Two bosons and an impurity in a one-dimensional trap

Two identical bosons A of mass 2 and an atom B of mass 3 move on a continuous line, each in a harmonic trap with ħ = ω = 1. Pairs repel by gδ(x − x′), with g(AA) = 0.5 and g(AB) = 2. E is the second level of odd parity of the internal motion, without the centre of mass's ½.

Bounds are rounded outwards (lower ones down, upper ones up). Gaps come from the printed numbers.

In mass-scaled coordinates this is a plane oscillator, where a pair of reduced mass μ makes a δ line of strength γ = g√μ: 0.5√1 = 0.50000 for AA and 2√(6/5) = 2.1909 for AB. Each ordering fills a wedge of angle φ, with cos²φ = 1 × (6/5)/2² = 3/10 (56.79°) for AAB and cos²φ = (6/5) × (6/5)/3² = 4/25 (66.42°) for ABA. Free levels are 2, 4, 4, 6, 6, 6, 8, 8, …, and hard cores on all three pairs give 3 + 180°/56.79° in AAB, so 4 ≤ E ≤ 6.170.

In the free states with (3, 0) and (1, 2) quanta along and across AA, √π V = 0.50000 × [[1, 0], [0, 1/2]] + 2 × 2.1909 × [[99/400, −0.0909], [−0.0909, 249/400]] ≈ [[1.584, −0.398], [−0.398, 2.978]], with eigenvalues 1.478 and 3.084, so first order estimates 4 + 1.478/√π = 4.834.

Weinstein weakens each line by letting it act on only n Hermite modes. With G their free resolvent, each negative eigenvalue of 1/γ + G(ε) is a level lifted above ε. Take ε = 4.07 and the mode x exp(−x²/2), which leaves 2.57 for the motion across. On one line G = Γ(−1.035)/2Γ(−0.535) = −3.9605. Between lines whose directions differ by θ, √π G = Σⱼ C(2j, j) 4⁻ʲ cos²ʲ⁻¹θ (cos²θ − 2j sin²θ)/(2j + 2 − ε):
AA and AB, θ = 56.79°: √(3/10) × [−1/2.07 + (11/20)/0.07 − (9/32)/1.93 − (351/3200)/3.93 − 0.0391/5.93 + …], so the whole series gives G = 2.2223
AB and the other AB, θ = 180° − 66.42°: −√(4/25) × [−1/2.07 + (19/25)/0.07 − (24/125)/1.93 − (122/3125)/3.93 − 0.00735/5.93 + …], so G = −2.3162.
On AA and the normalized sum of the AB modes (whose coupling to AA gains √2), 1/γ + G = [[2.0000 − 3.9605, 3.1428], [3.1428, 0.4564 − 3.9605 − 2.3162]], with eigenvalues −7.58 and −0.202. Of three free levels under 4.07, one can stay, so E ≥ 4.07. At 4.12, [[−0.271, 1.715], [1.715, −3.112]] lifts one of three, too few.

Rayleigh–Ritz with polynomials in each wedge's polar coordinates gives upper bounds. Gaps are relative to the shift from 4, about 0.568.
n | trial functions | lower | upper | gap | time
1 | hard cores | 4.07 | 6.17 | 370% | 40 ms
2 | 12 | 4.56 | 5.11 | 97% | 50 ms
4 | 40 | 4.56775 | 4.56821 | 0.081% | 50 ms
8 | 84 | 4.568126 | 4.568185 | 0.010% | 70 ms
16 | 180 | 4.5681748 | 4.5681843 | 0.0017% | 0.13 s
32 | 288 | 4.5681825 | 4.5681843 | 0.00032% | 0.29 s
So 4.5681825 ≤ E ≤ 4.5681843. Eight modes give 4.301 without AA (whose trial ⟨V⟩ is 0.224) and 4.135 without AB (whose trial ⟨V⟩ is 0.171).

The same methods enclose the other low levels of this symmetry.
level | free | bounds (lower at n = 8) | all cores hard
lowest | 2 | [2.636263, 2.636283] | 1 + 180°/56.79° ≈ 4.170 in AAB
third | 4 | [5.138770, 5.138772] | 1 + 360°/66.42° ≈ 6.420 in ABA
fourth | 6 | [6.166877, 6.166879] | 1 + 360°/56.79° ≈ 7.339 in AAB
fifth | 6 | [6.52201, 6.52214] | 5 + 180°/56.79° ≈ 8.170 in AAB
sixth | 6 | [7.073789, 7.073794] | 3 + 360°/66.42° ≈ 8.420 in ABA

Scaling all couplings:
g(AA), g(AB) | lower at n = 16 | upper
0.05, 0.2 | 4.0795836 | 4.0795838
0.25, 1 | 4.3365289 | 4.3365311
1, 4 | 4.881054 | 4.881082
5, 20 | 5.689814 | 5.689868